Bounds on the barrier to linearity of PH₂

PH₂ lies in the yz plane, with z pointing from P along the bisector of its two equal bonds. The geometries, and the symmetries whose lowest states are wanted, are (each labelled in its own group):
∠HPH | P–H | state | configuration
91° | 1.43 Å | ²B₁ in C₂v | 4a₁² 2b₂² 5a₁² 2b₁¹
160° | 1.41 Å | ²B₁ in C₂v | 4a₁² 2b₂² 5a₁² 2b₁¹
180° | 1.38 Å | ²B₃u in D₂h | 3ag² 2b₂u² 2b₁u² 2b₃u¹

At each geometry Ĥ is the Coulomb Hamiltonian of 7 electrons (10 more are frozen) in 6 orbitals: the highest occupied orbitals of restricted Hartree–Fock in cc-pVTZ, and the virtual combinations that complete the STO-3G space by largest overlap. Its rounded integrals define a finite-basis problem, not the continuum one. Bound the energy differences, in mEh, from k Lanczos steps on each Hartree–Fock (HF) determinant. Bounds are rounded outwards. Widths are taken from the printed bounds; other table entries, intermediate steps and diagnostics use unrounded values.

As exceptions, Ritz differences, bounds on differences and percentages based on them come from bounds that are already rounded. The percentage after “at least” is rounded down.

Count each spectrum from its own HF energy (−341.881 Eh at 91°), so that the first Lanczos element is a₁ = 0. Later diagonal elements are a_k, and off-diagonal ones b_k. β is the second level rounded down, proved by an untimed Cholesky factorization of the whole matrix with its lowest state lifted. Percentages are the largest uncertified weights of excitations.
∠HPH | HF energy | states | second level | β | largest part of b₁² | b₁ | a₂ | b₂
91° | 0 | 49 | 74% 2b₂ → 3b₂ | 448 | 19% 2b₂ 5a₁ → 3b₂ 6a₁ | 205.41 | 1344.28 | 379.09
160° | 102.08936 | 49 | 93% 5a₁ → 6a₁ | 189 | 23% 4a₁ 2b₂ → 6a₁ 3b₂ | 211.88 | 1283.31 | 479.27
180° | 128.88583 | 27 | 88% 2b₁u² → 4ag² | 456 | 32% 3ag 2b₂u → 4ag 3b₂u | 205.45 | 1352.05 | 508.97

The lowest Ritz value U is an upper bound, and Temple's U − σ²/(β − U) a lower one. Lehmann's, the best from the same moments, is the lowest level after adding the diagonal element that makes β an eigenvalue. Take k = 2. At 91°, U = 1344.28/2 − √(1344.28²/4 + 205.41²) ≈ −30.69, with the residual σ = 379.09×30.69/√(205.41² + 30.69²) = 56.02, so Temple gives −30.69 − 56.02²/478.69 ≈ −37.3. Lehmann's extra element is 448 + 379.09²/(1344.28 − 448 + 205.41²/448) = 593.1, which gives −36.7. At 180°, U = 1352.05/2 − √(1352.05²/4 + 205.45²) ≈ −30.53, with the residual σ = 508.97×30.53/√(205.45² + 30.53²) = 74.81, so Temple gives −30.53 − 74.81²/486.53 ≈ −42.1. Lehmann's extra element is 456 + 508.97²/(1352.05 − 456 + 205.45²/456) = 718.0, which gives −40.2.

To enclose the difference between 180° and 91° (uncertified, 126.5), start from that of the HF energies, add a bound on the first one's correlation energy, and subtract the opposite bound on the second's. The correlation energies shown use Lehmann's bound:
k | ms | correlation, 91° | correlation, 180° | Ritz difference (no bound) | Temple | Lehmann | width/difference
1 | 0.7 | [−94.2, 0] | [−92.6, 0] | 128.9 | [36.2, 223.1] | [36.2, 223.1] | 1.5
2 | 1 | [−36.7, −30.6] | [−40.2, −30.5] | 129.0 | [117.3, 135.7] | [119.2, 135.1] | 0.13
3 | 1 | [−33.19, −32.39] | [−36.2, −34.1] | 127.18 | [123.97, 128.16] | [125.07, 127.98] | 0.023
4 | 2 | [−32.83, −32.67] | [−35.34, −34.99] | 126.57 | [126.08, 126.79] | [126.21, 126.73] | 0.0041
6 | 2 | [−32.790, −32.785] | [−35.183, −35.174] | 126.50 | [126.483, 126.510] | [126.487, 126.502] | 0.00012

Against the uncertified −32.789 and −35.180, the printed upper bounds at k = 4 are off by 0.119 and 0.19, which cancel to 0.071 in their difference. In the enclosure they add, along with Lehmann's 0.041 and 0.16, to 0.51 before its own rounding. The first row to prove that 180° lies above 91° is k = 1. Correlation within this space lowers the difference by at least 1.8%.

∠HPH | largest weights (uncertified) | correlation, k = 6 | above 91° | kJ/mol | CCSD(T), kJ/mol
91° | 97% ROHF | [−32.790, −32.785] | 0 | 0 | 0
160° | 96% ROHF | [−38.770, −38.704] | [96.104, 96.176] | [252.32, 252.52] | 244.5
180° | 97% ROHF and 1.3% 2b₂u² → 4ag² | [−35.183, −35.174] | [126.487, 126.502] | [332.09, 332.14] | 302.5

No other symmetry of the same spin in this space falls below these bounds. So in this model any path from 91° through the 180° geometry climbs at least 332.09 kJ/mol; other paths are not bounded. The last column, uncertified, correlates the valence electrons in all of cc-pVTZ. It puts 180° 8.9% below the middle of its interval, an effect of the small space that the bounds do not cover.